¹⁹⁵Pb in the i13/2–p3/2–f5/2–p1/2 shell model with pairing and quadrupole forces

¹⁹⁵Pb is modelled as 13 neutrons outside an inert ¹⁸²Pb core, in the finite basis of the orbits 0i13/2, 2p3/2, 1f5/2 and 2p1/2 at ε = 0, 0.7, 1 and 1.6 MeV. They interact only through pairing of time-reversed states, with G = 0.12 MeV (so that a J = 0 pair in one orbit gains (j + ½)G), and the force −0.012 MeV·(r₁r₂/b²)² P₂(cos θ₁₂) between distinct nucleons, for oscillator orbitals of length b. Bound the ground-state energy E, the lowest of 498,559 levels.

Bounds are rounded outwards (lower ones down, upper ones up). Gaps come from the printed numbers, and each set of other percentages is rounded to sum to 100%, counting any unlisted rest.

Some diagonal elements of the interaction V, in MeV:
i13/2–i13/2, J = 0, 2, 4, 6, 8, 10, 12: −1.01, −0.14, −0.07, 0.004, 0.07, 0.08, −0.01
i13/2–p3/2, J = 5…8: −0.07, 0.04, 0.07, −0.05
i13/2–f5/2, J = 4…9: −0.10, −0.02, 0.04, 0.07, 0.04, −0.07
p3/2–p3/2, J = 0, 2: −0.34, 0.06
p3/2–f5/2, J = 1…4: −0.07, −0.005, 0.08, −0.02
f5/2–f5/2, J = 0, 2, 4: −0.48, −0.01, 0.06
Between J = 0 pairs in i13/2, p3/2, f5/2, p1/2, V ≈ [−1.01, −0.45, −0.55, −0.32; −0.45, −0.34, −0.32, −0.31; −0.55, −0.32, −0.48, −0.36; −0.32, −0.31, −0.36, −0.12].

Average over all determinants of (i13/2)¹³. Pair counts times means of the unrounded V are 78·0.00355 for i13/2–i13/2. With Σε = 0, this centroid gives E ≤ 0.28.

H is the sum over 78 pairs of V + (ε₁ + ε₂)/12, whose lowest eigenvalues are at least −1.699 (J = 0⁺), −0.137 (J = 0⁺), −0.137 (J = 2⁺) and −0.074 (J = 4⁺). So E ≥ 78·(−1.699) ≥ −132.53. By Sasaki's bound one pair state holds at most (13 − 1)/2 = 6 pairs, so filling the multiplets gives E ≥ 6·(−1.699) + 6·(−0.137) + 30·(−0.137) + 36·(−0.074) ≥ −17.79.

Minimizing ⟨H⟩ over two-body density matrices that obey necessary conditions gives a lower bound. Coupled to good angular momentum, the matrix has 67 entries. D, Q and G require ⟨O†O⟩ ≥ 0 for O = aa, a†a† and a†a, and T1 and T2 require ⟨O†O + OO†⟩ ≥ 0 for a†a†a† and a†a†a, in blocks labelled by the rank and parity of O. Where a row's optimum clearly violates a block not yet imposed, one is named.
conditions | blocks, largest size | E ≥ | gap | violated eigenvalue | time
D | 15, 6 | −132.49 | 8811% | G(1⁺): −5.7 | 30 ms
DQ | 30, 6 | −132.40 | 8805% | G(1⁺): −5.5 | 60 ms
DG | 35, 9 | −3.04 | 123% | Q(2⁺): −0.13 | 90 ms
DQG | 50, 9 | −2.89 | 113% | T2(7/2⁺): −0.31 | 90 ms
+T1 | 80, 16 | −2.65 | 97% | T2(7/2⁺): −0.18 | 0.2 s
+T2 | 115, 50 | −2.18 | 65% | – | 1 s
From above, Hartree–Fock (0.1 s) gives 0.28 and diagonalization in the better parity sector (249,276 states, 22 s) gives −1.21. So −2.18 ≤ E ≤ −1.21 MeV, with the lower bound from the +T2 row, whose own certificate isn't printed. Gaps to that upper bound are shares of 1.49 MeV, the trial state's gain below the centroid.

In the trial state, the DQG certificate's squares make up its gap of 1.68 MeV (G 67%, D 22%, Q 11%). Of its 20 G blocks, these matter most. Listed, from unrounded values, are the lowest eigenvalue at the DQ optimum, the MeV lost if the block is dropped, its squares' value in the trial state, and the main transitions in its leading square.
block | eigenvalue | loss | value | transitions
(1⁺) | −5.50 | 0.89 | 0.35 | 66% i13/2→i13/2, 20% f5/2→f5/2, 12% p3/2→p3/2
(3⁺) | −5.50 | 0.32 | 0.05 | 99% i13/2→i13/2
(5⁻) | −5.50 | 0.19 | 0.33 | 62% p3/2→i13/2, 21% f5/2→i13/2, 13% i13/2→p3/2
(6⁻) | −5.50 | 0.13 | 0.15 | 70% p1/2→i13/2, 18% p3/2→i13/2, 6% f5/2→i13/2
(5⁺) | −5.50 | 0.096 | 0.01 | 100% i13/2→i13/2
(4⁻) | −5.50 | 0.063 | 0.02 | 87% f5/2→i13/2, 13% i13/2→f5/2
(2⁺) | −5.50 | 0.034 | 0.11 | 35% f5/2→p3/2, 21% p1/2→p3/2, 15% p3/2→f5/2
(7⁺) | −5.50 | 0.031 | 0.01 | 100% i13/2→i13/2

The orbits' occupations (uncertified), and the number of pairs in the fullest J = 0 state, with I the total spin:
optimum | i13/2 | p3/2 | f5/2 | p1/2 | pairs | ⟨I²⟩
DQ | 7.00 | 2.00 | 3.00 | 1.00 | 78.00 | −4133.3
DQG | 8.69 | 1.84 | 1.93 | 0.54 | 2.96 | 0.1
+T1 | 9.50 | 1.53 | 1.61 | 0.36 | 3.06 | 0.1
+T2 | 10.05 | 1.40 | 1.33 | 0.22 | 2.94 | 0.5
Hartree–Fock | 13.00 | 0 | 0 | 0 | 0.86 | 48.8
diagonalization | 10.23 | 1.54 | 1.07 | 0.16 | 2.56 | 3.8
The +T2 optimum is still no state, as an odd number of nucleons has ⟨I²⟩ ≥ 3/4.

With ⟨H⟩ ≤ −1.21 added, the last rung proves that the lowest state has, on average, 7.63 to 12.50 nucleons in i13/2, 0.01 to 3.27 in p3/2, 0.00 to 3.37 in f5/2 and 0.00 to 1.28 in p1/2. So i13/2 holds at least 0.50 fewer than the 13 of simple filling.